H₅⁴⁺ as a trigonal bipyramid: a two-sided bound from Temple's inequality, with the next level bounded by Sturmians

An electron moves around these fixed nuclei, with positions (x, y, z) in bohr:
  1: charge 1 at (1.62, 0, 0)
  2: charge 1 at (−0.81, 1.4, 0)
  3: charge 1 at (−0.81, −1.4, 0)
  4: charge 1 at (0, 0, 2.3)
  5: charge 1 at (0, 0, −2.3)
E is the ground-state energy. In atomic units, without the constant repulsion between the nuclei, H = −∇²/2 + V, where V is the sum over the nuclei of −(charge)/(distance from the nucleus). Write Δ for ∇².
A variational calculation with many Gaussians gives E ≈ −2.2044 (computed). It guides the search, but the proof does not rely on it. The task is to bound E from both sides, without a basis set. Proved bounds are rounded outwards at each step, and the window comes from the printed bounds.

Let E₁ be the next level among states that are even in y and z, as the lowest one is. On these states (H − E)(H − E₁) ≥ 0, as no level lies between. For a trial state with mean ⟨H⟩ < E₁ and variance σ² = ⟨H²⟩ − ⟨H⟩², that gives
  ⟨H⟩ − σ²/(E₁ − ⟨H⟩) ≤ E ≤ ⟨H⟩ (Temple's inequality).
E₁ may be replaced by a proved lower bound that is still above ⟨H⟩, but not by a variational estimate, which is too high. So first bound E₁ from below.

Let T = (k² − ∇²)/2. By the Birman–Schwinger principle, H has as many levels below −k²/2 as −kT⁻¹V has eigenvalues above k. For one nucleus of charge Z, that operator's eigenvalues are Z/n, and its eigenfunctions are the Sturmians of shell n, which are hydrogen-like orbitals that all have the exponent k. Keep the shells n ≤ N on each nucleus, and raise its other eigenvalues to Z/(N + 1). In the inner product ⟨f|T|g⟩, that gives
  −kT⁻¹V ≤ C + F,
where the number C is the sum of Z/(N + 1) over the nuclei, and F is the sum of Z(1/n − 1/(N + 1)) times the projection on each shell that is kept. F has finite rank, so its eigenvalues are those of a small matrix of the Sturmians' overlaps. These are polynomials times exponentials, such as (1 + kR) exp(−kR) for two 1s Sturmians a distance R apart. If C plus F's second largest eigenvalue on these states is at most k, then E₁ ≥ −k²/2. Each step tries one more shell on each group of nuclei, up to N = 3, and keeps the best if it gains enough. Here are the smallest such k, rounded up, as shells are added, where N is listed for the groups of nuclei {1, 2, 3} and {4, 5}:
  N | size of the matrix | C | k | F's two largest eigenvalues | −k²/2, rounded down
  1, 1 | 3 | 2.500 | 3 | 0.504, 0.499 | −4.500
  2, 1 | 8 | 2.000 | 2.67 | 0.674, 0.664 | −3.565 (kept)
  1, 2 | 6 | 2.167 | 2.68 | 0.667, 0.506 | −3.592
  3, 1 | 18 | 1.750 | 2.5 | 0.774, 0.749 | −3.125
  2, 2 | 11 | 1.667 | 2.33 | 0.704, 0.661 | −2.715 (kept)
  3, 2 | 21 | 1.417 | 2.17 | 0.845, 0.751 | −2.355 (kept)
  2, 3 | 17 | 1.500 | 2.21 | 0.779, 0.706 | −2.443
  3, 3 | 27 | 1.250 | 2.02 | 0.974, 0.766 | −2.041 (kept)
At k = 2.02, the condition was verified in interval arithmetic, which proves E₁ ≥ −2.041.

Terms that are alike share a coefficient, and are written as sums:
  Σ is over all the nuclei
  Σ_A is over nuclei 1, 2 and 3
  Σ_B is over nuclei 4 and 5
  Σ_K is over the pairs (1, 2), (1, 3) and (2, 3), 2.8 apart
  Σ_L is over the pairs (1, 4), (1, 5), (2, 4), (2, 5), (3, 4) and (3, 5), 2.8 apart
  Σ_U is over the triples (1, 2, 4), (1, 2, 5), (1, 3, 4), (1, 3, 5), (2, 3, 4) and (2, 3, 5)
Inside a sum, a, b and d are the electron's distances from the first, second and third nucleus. So |∇a| = 1 and Δa = 2/a, and c = ∇a·∇b is the cosine of the angle between the directions to the two nuclei. Also r² = x² + y² + z².

Now take ψ = P, with P a combination of Slater-like functions, so that Hψ = VP − ΔP/2. The variance is the mean square of Hψ/ψ − ⟨H⟩, the deviation of the local energy. The tables of regions show where that is large, but do not steer the search. Each round scans a fixed list of functions, with exponents and constants sized from the variational calculation, skipping any that are nearly combinations of those in use. Of the candidates that do not raise ⟨H⟩ too far, it keeps the one that gives the least σ². The others shown are sampled afterwards, favouring a low σ² or ⟨H⟩ but leaving out near-ties with the one kept. These rounds are only computed, and the last state is then treated rigorously.

Using the computed E, draw an exponent at random near 0.9√(−2E), and round it. Start with equal orbitals on all the nuclei, P = Σ(exp(−2a)).
Then ⟨H⟩ ≈ −1.69 and σ² ≈ 3.5. As ⟨H⟩ is above −2.041, this gives no lower bound yet.

Round 1. The variance comes from these regions:
  region | probability | share of σ² | mean deviation there
  within 1 of nucleus 1, 2 or 3 | 42% | 52% | 0.4
  within 1 of nucleus 4 or 5 | 27% | 36% | 0.6
  in between | 30% | 12% | −1.1
  over 2 from every nucleus | 1% | under 0.5% | −1.0
Some of the candidates have these Laplacians:
  f = Σ_L(exp(−1.5a − 1.5b)), Δf = Σ_L((−3/a − 3/b + 4.5 + 4.5c) exp(−1.5a − 1.5b)).
  f = Σ_L(exp(−2a)/(1 + b)), Δf = Σ_L((−4/(a(1 + b)) + 4/(1 + b) − 2/(b(1 + b)²) + 4c/(1 + b)² + 2/(1 + b)³) exp(−2a)).
  f = Σ_K(exp(−2a − b) + exp(−a − 2b)), Δf = Σ_K((−4/a − 2/b + 5 + 4c) exp(−2a − b) + (−2/a − 4/b + 5 + 4c) exp(−a − 2b)).
  f = Σ_A(exp(−6a)), Δf = Σ_A((36 − 12/a) exp(−6a)).
With the coefficients that minimize σ² for each of the 87 candidates, the results include:
  function | its coefficient | ⟨H⟩ | σ²
  Σ_L(exp(−1.5a − 1.5b)) | −160 | −1.9393 | 0.706
  Σ_U((a + b + d) exp(−0.67a − 0.67b − 0.67d)) | 2.7 | −2.1972 | 0.0129
  Σ_L(exp(−2a)/(1 + b)) | no gain (meaning under about 1%)
  Σ_K(exp(−2a − b) + exp(−a − 2b)) | −51 | −1.7052 | 2.63
  Σ_A(exp(−6a)) | −0.26 | −1.7456 | 2.20
  Σ_U(exp(−0.67a − 0.67b − 0.67d)) | 21 | −2.1841 | 0.0305
Keep Σ_U((a + b + d) exp(−0.67a − 0.67b − 0.67d)). Rounded, P = Σ(exp(−2a)) + 2.7 Σ_U((a + b + d) exp(−0.67a − 0.67b − 0.67d)).
Then ⟨H⟩ ≈ −2.197 and σ² ≈ 0.013. Temple's correction is about 0.013/0.16 ≈ 0.081.

Round 2. The variance comes from these regions:
  region | probability | share of σ² | mean deviation there
  within 1 of nucleus 1, 2 or 3 | 24% | 54% | −0.15
  within 1 of nucleus 4 or 5 | 10% | 21% | 0.03
  in between | 63% | 22% | 0.05
  over 2 from every nucleus | 3% | 3% | 0.11
Some of the candidates have these Laplacians:
  f = Σ_K(exp(−0.4a − 1.6b) + exp(−1.6a − 0.4b)), Δf = Σ_K((−0.8/a − 3.2/b + 0.16(17 + 8c)) exp(−0.4a − 1.6b) + (−3.2/a − 0.8/b + 0.16(17 + 8c)) exp(−1.6a − 0.4b)).
  f = Σ_L((b − a) exp(−2b)), Δf = Σ_L((−2/a + 2/b − 8 + 4a/b − 4a + 4b + 4c) exp(−2b)).
  f = Σ_K(exp(−a − b)), Δf = Σ_K((−2/a − 2/b + 2 + 2c) exp(−a − b)).
  f = Σ_A(exp(−2a)/(5 + a)), Δf = Σ_A((−4/(a(5 + a)) + 4/(5 + a) − 2/(a(5 + a)²) + 4/(5 + a)² + 2/(5 + a)³) exp(−2a)).
With the coefficients that minimize σ² for each of the 86 candidates, the results include:
  function | its coefficient | ⟨H⟩ | σ²
  Σ_K(exp(−0.4a − 1.6b) + exp(−1.6a − 0.4b)) | 1.6 | −2.2020 | 0.00602
  Σ_L((b − a) exp(−2b)) | 0.032 | −2.1990 | 0.00969
  Σ_K(exp(−a − b)) | 5.3 | −2.2010 | 0.00816
  Σ_A(exp(−2a)/(5 + a)) | 1.7 | −2.1987 | 0.0109
Keep Σ_K(exp(−0.4a − 1.6b) + exp(−1.6a − 0.4b)). Rounded, P = Σ(exp(−2a)) + 3.7 Σ_U((a + b + d) exp(−0.67a − 0.67b − 0.67d)) + 1.6 Σ_K(exp(−0.4a − 1.6b) + exp(−1.6a − 0.4b)).
Then ⟨H⟩ ≈ −2.202 and σ² ≈ 0.0060. Temple's correction is about 0.0060/0.16 ≈ 0.038.

Round 3. The variance comes from these regions:
  region | probability | share of σ² | mean deviation there
  within 1 of nucleus 1, 2 or 3 | 27% | 54% | −0.07
  within 1 of nucleus 4 or 5 | 8% | 10% | −0.05
  in between | 62% | 30% | 0.03
  over 2 from every nucleus | 3% | 6% | 0.10
Some of the candidates have these Laplacians:
  f = Σ_A(a exp(−2a)), Δf = Σ_A((2/a − 8 + 4a) exp(−2a)).
  f = Σ_A(exp(−3a)), Δf = Σ_A((9 − 6/a) exp(−3a)).
  f = Σ_L(exp(−2a)/(5 + b)), Δf = Σ_L((−4/(a(5 + b)) + 4/(5 + b) − 2/(b(5 + b)²) + 4c/(5 + b)² + 2/(5 + b)³) exp(−2a)).
  f = Σ_B(a² exp(−6a)), Δf = Σ_B((6 − 36a + 36a²) exp(−6a)).
With the coefficients that minimize σ² for each of the 85 candidates, the results include:
  function | its coefficient | ⟨H⟩ | σ²
  Σ_A(a exp(−2a)) | 0.77 | −2.20350 | 0.00189
  Σ_A(exp(−3a)) | −0.50 | −2.20358 | 0.00233
  Σ_L(exp(−2a)/(5 + b)) | −4.2 | −2.20289 | 0.00396
  Σ_B(a² exp(−6a)) | 1.4 | −2.20202 | 0.00581
Keep Σ_A(a exp(−2a)). Rounded, P = Σ(exp(−2a)) + 3.1 Σ_U((a + b + d) exp(−0.67a − 0.67b − 0.67d)) + 2.2 Σ_K(exp(−0.4a − 1.6b) + exp(−1.6a − 0.4b)) + 0.8 Σ_A(a exp(−2a)).
Then ⟨H⟩ ≈ −2.203 and σ² ≈ 0.0019. Temple's correction is about 0.0019/0.16 ≈ 0.012.

Round 4. The variance comes from these regions:
  region | probability | share of σ² | mean deviation there
  within 1 of nucleus 1, 2 or 3 | 29% | 7% | −0.002
  within 1 of nucleus 4 or 5 | 7% | 46% | −0.08
  in between | 61% | 37% | 0.006
  over 2 from every nucleus | 3% | 10% | 0.07
Some of the candidates have these Laplacians:
  f = Σ_K((a + b)² exp(−a − b)), Δf = Σ_K((4(a + b)/a − 2(a + b)²/a + 4(a + b)/b − 2(a + b)²/b + 4(1 + c) − 8(1 + c)(a + b) + 2(1 + c)(a + b)²) exp(−a − b)).
  f = Σ_B(a² exp(−3a)), Δf = Σ_B((6 − 18a + 9a²) exp(−3a)).
  f = Σ_L(exp(−a − b)/(a + b)), Δf = Σ_L((−2/(a(a + b)) − 2/(b(a + b)) + 2(1 + c)/(a + b) − 2/(a(a + b)²) − 2/(b(a + b)²) + 4(1 + c)/(a + b)² + 4(1 + c)/(a + b)³) exp(−a − b)).
  f = r² exp(−2√(5 + r²)), Δf = (6 + 4r⁴/(5 + r²) + 2r⁴/((5 + r²)√(5 + r²)) − 14r²/√(5 + r²)) exp(−2√(5 + r²)).
  f = Σ_B(exp(−3a)), Δf = Σ_B((9 − 6/a) exp(−3a)).
With the coefficients that minimize σ² for each of the 84 candidates, the results include:
  function | its coefficient | ⟨H⟩ | σ²
  Σ_K((a + b)² exp(−a − b)) | −0.26 | −2.20399 | 0.00138
  Σ_L(exp(−2a)/(1 + b)) | no gain
  Σ_B(a² exp(−3a)) | 0.28 | −2.20358 | 0.00183
  Σ_L(exp(−a − b)/(a + b)) | 1.9 | −2.20364 | 0.00174
  r² exp(−2√(5 + r²)) | −6.9 | −2.20392 | 0.00119
  Σ_B(exp(−3a)) | −0.19 | −2.20351 | 0.00144
Keep r² exp(−2√(5 + r²)). Rounded, P = Σ(exp(−2a)) + 3.3 Σ_U((a + b + d) exp(−0.67a − 0.67b − 0.67d)) + 2.2 Σ_K(exp(−0.4a − 1.6b) + exp(−1.6a − 0.4b)) + 0.8 Σ_A(a exp(−2a)) − 7r² exp(−2√(5 + r²)).
Then ⟨H⟩ ≈ −2.2039 and σ² ≈ 0.0012. Temple's correction is about 0.0012/0.16 ≈ 0.0075.

Round 5. The variance comes from these regions:
  region | probability | share of σ² | mean deviation there
  within 1 of nucleus 1, 2 or 3 | 30% | 13% | 0.002
  within 1 of nucleus 4 or 5 | 7% | 68% | −0.08
  in between | 61% | 17% | 0.007
  over 2 from every nucleus | 2% | 2% | 0.010
Some of the candidates have these Laplacians:
  f = Σ_K((a − b)² exp(−a − b)), Δf = Σ_K((4(a − b)/a − 2(a − b)²/a − 4(a − b)/b − 2(a − b)²/b + 4(1 − c) + 2(1 + c)(a − b)²) exp(−a − b)).
  f = Σ_B(a exp(−2a)), Δf = Σ_B((2/a − 8 + 4a) exp(−2a)).
  f = Σ_L((a² − b²) exp(−6a)), Δf = Σ_L((−36a + 12b²/a + 36a² − 36b² + 24bc) exp(−6a)).
  f = Σ_L((b² − a²) exp(−3b)), Δf = Σ_L((6a²/b − 18b − 9a² + 12ac + 9b²) exp(−3b)).
With the coefficients that minimize σ² for each of the 83 candidates, the results include:
  function | its coefficient | ⟨H⟩ | σ²
  Σ_K((a − b)² exp(−a − b)) | 0.43 | −2.20404 | 0.00106
  Σ_B(a exp(−2a)) | 0.34 | −2.20421 | 4.32×10⁻⁴
  Σ_L((a² − b²) exp(−6a)) | −0.0029 | −2.20388 | 0.00112
  Σ_L((b² − a²) exp(−3b)) | 0.010 | −2.20430 | 2.50×10⁻⁴
Keep Σ_L((b² − a²) exp(−3b)). Rounded, P = Σ(exp(−2a)) + 2.26 Σ_U((a + b + d) exp(−0.67a − 0.67b − 0.67d)) + 0.95 Σ_K(exp(−0.4a − 1.6b) + exp(−1.6a − 0.4b)) + 0.69 Σ_A(a exp(−2a)) − 6r² exp(−2√(5 + r²)) + 0.01 Σ_L((b² − a²) exp(−3b)).
Then ⟨H⟩ ≈ −2.2043 and σ² ≈ 2.5×10⁻⁴. Temple's correction is about 2.5×10⁻⁴/0.16 ≈ 0.0016.

Round 6. The variance comes from these regions:
  region | probability | share of σ² | mean deviation there
  within 1 of nucleus 1, 2 or 3 | 29% | 29% | −0.003
  within 1 of nucleus 4 or 5 | 7% | 22% | −0.017
  in between | 61% | 41% | 0.004
  over 2 from every nucleus | 3% | 8% | −0.006
Some of the candidates have these Laplacians:
  f = Σ_A(a exp(−3a)), Δf = Σ_A((2/a − 12 + 9a) exp(−3a)).
  f = Σ_K(exp(−a − b)/(a + b)), Δf = Σ_K((−2/(a(a + b)) − 2/(b(a + b)) + 2(1 + c)/(a + b) − 2/(a(a + b)²) − 2/(b(a + b)²) + 4(1 + c)/(a + b)² + 4(1 + c)/(a + b)³) exp(−a − b)).
  f = exp(−3√(5 + r²)), Δf = (9r²/(5 + r²) + 3r²/((5 + r²)√(5 + r²)) − 9/√(5 + r²)) exp(−3√(5 + r²)).
With the coefficients that minimize σ² for each of the 82 candidates, the results include:
  function | its coefficient | ⟨H⟩ | σ²
  Σ_K((a + b)² exp(−a − b)) | no gain
  Σ_A(exp(−6a)) | 0.025 | −2.204301 | 2.10×10⁻⁴
  Σ_A(a exp(−3a)) | −0.14 | −2.204302 | 1.97×10⁻⁴
  Σ_K(exp(−a − b)/(a + b)) | 1.1 | −2.204313 | 2.25×10⁻⁴
  exp(−3√(5 + r²)) | no gain
  Σ_B(a exp(−2a)) | 0.085 | −2.204301 | 2.28×10⁻⁴
Keep Σ_A(a exp(−3a)). Rounded, P = Σ(exp(−2a)) + 2.2 Σ_U((a + b + d) exp(−0.67a − 0.67b − 0.67d)) + 0.98 Σ_K(exp(−0.4a − 1.6b) + exp(−1.6a − 0.4b)) + 0.811 Σ_A(a exp(−2a)) − 6r² exp(−2√(5 + r²)) + 0.0104 Σ_L((b² − a²) exp(−3b)) − 0.14 Σ_A(a exp(−3a)).
Then ⟨H⟩ ≈ −2.2043 and σ² ≈ 2.0×10⁻⁴. Temple's correction is about 2.0×10⁻⁴/0.16 ≈ 0.0013.

Round 7. The variance comes from these regions:
  region | probability | share of σ² | mean deviation there
  within 1 of nucleus 1, 2 or 3 | 29% | 22% | −0.001
  within 1 of nucleus 4 or 5 | 7% | 33% | −0.022
  in between | 61% | 37% | 0.003
  over 2 from every nucleus | 3% | 8% | −0.005
Some of the candidates have these Laplacians:
  f = Σ_K(b exp(−2a) + a exp(−2b)), Δf = Σ_K((2/b − 4b/a + 4b − 4c) exp(−2a) + (2/a − 4a/b + 4a − 4c) exp(−2b)).
  f = Σ_L(exp(−3a − 3b)), Δf = Σ_L((−6/a − 6/b + 18 + 18c) exp(−3a − 3b)).
  f = Σ_L(ab exp(−a − b)), Δf = Σ_L((2a/b + 2b/a − 4a − 4b + 2c + 2ab − 2ac − 2bc + 2abc) exp(−a − b)).
  f = Σ_L(ab exp(−3a − 3b)), Δf = Σ_L((2a/b + 2b/a − 6a(2 + c) − 6b(2 + c) + 2c + 18ab(1 + c)) exp(−3a − 3b)).
  f = Σ_L(exp(−2a − b)), Δf = Σ_L((−4/a − 2/b + 5 + 4c) exp(−2a − b)).
With the coefficients that minimize σ² for each of the 81 candidates, the results include:
  function | its coefficient | ⟨H⟩ | σ²
  Σ_K(b exp(−2a) + a exp(−2b)) | −0.014 | −2.204324 | 1.69×10⁻⁴
  Σ_L(exp(−3a − 3b)) | 8.9 | −2.204303 | 1.93×10⁻⁴
  Σ_L(ab exp(−a − b)) | −0.070 | −2.204298 | 1.85×10⁻⁴
  Σ_L(ab exp(−3a − 3b)) | 29 | −2.204310 | 1.42×10⁻⁴
  Σ_L(exp(−2a − b)) | 0.44 | −2.204304 | 1.86×10⁻⁴
  Σ_U(exp(−0.67a − 0.67b − 0.67d)) | 1.2 | −2.204309 | 1.55×10⁻⁴
Keep Σ_L(ab exp(−3a − 3b)). Rounded, P = Σ(exp(−2a)) + 2.22 Σ_U((a + b + d) exp(−0.67a − 0.67b − 0.67d)) + Σ_K(exp(−0.4a − 1.6b) + exp(−1.6a − 0.4b)) + 0.84 Σ_A(a exp(−2a)) − 6.3r² exp(−2√(5 + r²)) + 0.0095 Σ_L((b² − a²) exp(−3b)) − 0.2 Σ_A(a exp(−3a)) + 30 Σ_L(ab exp(−3a − 3b)).
Then ⟨H⟩ ≈ −2.20431 and σ² ≈ 1.5×10⁻⁴. Temple's correction is about 1.5×10⁻⁴/0.16 ≈ 9.4×10⁻⁴.
One more round still finds a gain, but only seven rounds were planned, so stop here.

For the last state kept, integration with interval arithmetic on boxes, with separate bounds at the nuclei and far away, gives −2.204388 ≤ ⟨H⟩ ≤ −2.204237 and σ² ≤ 1.49×10⁻⁴. Temple's correction is at most 1.49×10⁻⁴/0.163 ≤ 9.15×10⁻⁴, which proves −2.205303 ≤ E ≤ −2.204237, a window of 0.0011.